A particle in a convex pentagon

The vertices are A(0, 0), B(3, 0), C(6, 1), D(5, 2) and E(0, 2). Bound the lowest eigenvalue λ of the continuum −∇² with hard walls.

Bounds are rounded outwards (lower ones down, upper ones up), and mean energies are rounded up. Gaps and errors come from the printed bounds.

Each side has a linear function d that vanishes on it, and a point's distance from it is d/|∇d|.

side | function | length | value at (2, 1) | length/distance
AB | d₁ = y | 3 | 1 | 3
BC | d₂ = 3y + 3 − x | √10 | 4 | 5/2
CD | d₃ = 7 − x − y | √2 | 4 | 1/2
DE | d₄ = 2 − y | 5 | 1 | 5
EA | d₅ = x | 2 | 2 | 1

The area is S = 10, the perimeter P = 14.576, and the last column adds up to Q = 12.000. As d₁ + d₄ = 2, the inradius is R ≤ 2/(1 + 1) ≤ 1.000. With j = 2.4048255… the first zero of J₀, the classical inequalities for convex regions give:

name | inequality | bound
Hersch | λ ≥ (π/2R)² | 2.467
Makai | λ ≥ (πP/4S)² | 1.310
Faber–Krahn | λ ≥ πj²/S | 1.816
Pólya–Szegő | λ ≤ j²Q/2S | 3.470
Pólya | λ ≤ (πP/2S)² | 5.243

Next, |∇ψ|² = (∂yψ)² + (∂xψ)². The longest chords in these directions are 2×(0, 1) (between E and A) and 6×(1, 0) (between C and (0, 1)). On a chord t×v, the squared derivative along v costs at least π²/t², so λ ≥ π²(1/4 + 1/36) ≥ 2.741.

Barta's bound is the infimum of −∇²φ/φ for a positive φ. With φ = d₁^0.9 d₂^0.1 d₄ d₅^0.6 that ratio is

0.09/d₁² + 0.9/d₂² + 0.24/d₅² − 0.54/(d₁d₂) + 1.8/(d₁d₄) + 0.6/(d₂d₄) + 0.12/(d₂d₅).

Exact Bernstein coefficients on 16 triangles show it to be at least 2.02. At (2.3, 1), where d = (1, 3.7, 3.7, 1, 2.3), it is 2.031. This bound is below Hersch's.

Crouzeix–Raviart elements prove λ₂ ≥ 4.34, so Temple's bound is mean − variance/(4.34 − mean). The trial states are d₁d₂d₃d₄d₅ times a polynomial. The mean energy and variance below belong to the polynomial that is best for Temple, and Rayleigh's upper bound has its own.

degree | terms | mean | variance | Temple | Rayleigh | gap/Rayleigh | time
0 | 1 | 3.323 | 4.57 | no bound | 3.323 | – | 8 ms
1 | 3 | 3.1533 | 2.732 | 0.851 | 3.103 | 73% | 8 ms
2 | 6 | 3.174 | 2.256 | 1.239 | 3.053 | 59% | 10 ms
4 | 15 | 3.501 | 1.045 | 2.255 | 3.012 | 25% | 20 ms
6 | 28 | 3.576 | 0.752 | 2.591 | 3.002 | 14% | 30 ms
8 | 45 | 3.616 | 0.640 | 2.732 | 2.9978 | 8.9% | 40 ms

Lehmann–Goerisch with 516 quintic finite-element functions gives 2.994077 ≤ λ ≤ 2.994080. Measured from the latter, Temple's error at degree 8 is about 70 times Rayleigh's. At B, with 161.6°, ψ grows as r^1.11, but these polynomials as r².